20 spins with all-to-all anisotropic exchange: bounds from sums of squares

20 spins ½ in a fully symmetric state have antiferromagnetic couplings along x and ferromagnetic ones along y, in a field (0, 0, 20). On the 21 states of S = 10, with [S_x, S_y] = iS_z,
H = 2 S_x² − 2 S_y² − 20 S_z.
Bound the lowest eigenvalue E.

Bounds are rounded outwards (lower ones down, upper ones up). Gaps and percentages come from the printed numbers, unless stated otherwise.

A coherent state along the unit vector n has ⟨S_x²⟩ = 95 n_x² + 5, so ⟨H⟩ = 190 n_x² − 190 n_y² − 200 n_z. At n = (0, √0.7191, 0.53), E ≤ −242.62. At the unrounded minimum the curvatures of ⟨H⟩/S are 27.47 and 76.00, so harmonic fluctuations would lower its −242.632 by (√76.00 − √27.47)²/4, to −245.654 (uncertified). With m the projection on the unrounded best n, the states m = 9 and 8 lie 51.7 and 99.1 above m = 10, and |⟨10|H|8⟩| ≈ 17.6. Mixing m ≥ 8 gives E ≤ −245.680, m ≥ 6 gives E ≤ −246.053, m ≥ 2 gives E ≤ −246.172 and m ≥ −6 gives E ≤ −246.196.

Berezin–Lieb. H is an integral over coherent-state projectors, which resolve the identity, of a function found by S_x → 11 n_x and S_x² → 11·11.5 n_x² − 5.5. So E is at least that function's minimum on the sphere. The function is 253 n_x² − 253 n_y² − 220 n_z. Adding 253 (n² − 1) and completing squares, E ≥ −253 − 110²/253 ≥ −300.83.

Real squares. Adding 2 times the Casimir S_x² + S_y² + S_z² = 110 gives H + 220 = 4 S_x² + 2 S_z² − 20 S_z. Completing each square, E ≥ −220 − 10²/2 ≥ −270.00. Equality would need the sharp values S_x = 0 and S_z = 5, against ΔS_x ΔS_y ≥ |⟨S_z⟩|/2 = 2.5.

Complex squares are positive too, and bring in the commutators:
A = 4.003 S_x + 0.1 iS_y, A†A = 16.024009 S_x² + 0.01 S_y² − 0.4003 S_z,
B = 2.003 S_z − 9.95, B†B = 4.012009 S_z² − 39.8597 S_z + 99.0025.
With 2.003 times the Casimir,
H + 220.33 = 4.003 S_x² + 0.003 S_y² + 2.003 S_z² − 20 S_z = A†A/4.003 + B†B/2.003 + r S_y² − 9.95²/2.003,
where r = 0.003 − 0.1²/4.003 ≈ 0.00050 > 0. So E ≥ −220.33 − 9.95²/2.003 ≥ −269.76.

Diagonalization gives E ≤ −246.48416, which is about 3.85 below the best coherent state's −242.632. Gaps are shares of that 3.85. The ground state's unrounded moments give ⟨A†A/4.003⟩ ≈ 9.6, ⟨B†B/2.003⟩ ≈ 14 and ⟨r S_y²⟩ ≈ 0.035. The harmonic estimate is too high by 22%. The best sums of squares of polynomials of degree d in the spin give these bounds, beside the (uncertified) moments of their dual solutions. Each row has its own certificate, which isn't printed, so d = 1 can beat the rounded squares above.
d | operators | E ≥ | gap | ⟨S_x²⟩ | ⟨S_y²⟩ | ⟨S_z²⟩ | ⟨S_z⟩ | time
1 | 4 | −269.70849 | 603% | 0.07 | 85.30 | 24.63 | 4.96 | 20 ms
2 | 9 | −247.35609 | 23% | 2.21 | 69.46 | 38.33 | 5.64 | 50 ms
3 | 16 | −246.54543 | 1.6% | 2.48 | 69.62 | 37.91 | 5.61 | 0.2 s
4 | 25 | −246.48511 | 0.025% | 2.49 | 69.57 | 37.95 | 5.62 | 0.5 s
exact | – | −246.48417 | – | 2.49 | 69.56 | 37.95 | 5.62 | –

For other spins, with the linear terms multiplied by S/10, the energy, that scale and each method's gap are below. The row S = 10 uses the figures above, and the others unrounded ones.
S | E ≤ | scale | Berezin–Lieb | real squares | d = 1 | d = 2
5/2 | −16.23 | 2.33 | 622% | 188% | 180% | 0.29%
5 | −62.23 | 3.35 | 816% | 307% | 299% | 4.5%
10 | −246.48 | 3.85 | 1412% | 611% | 603% | 23%
20 | −991.60 | 6.48 | 1648% | 747% | 742% | 16%
40 | −3982.58 | 12.5 | 1692% | 782% | 780% | 7.9%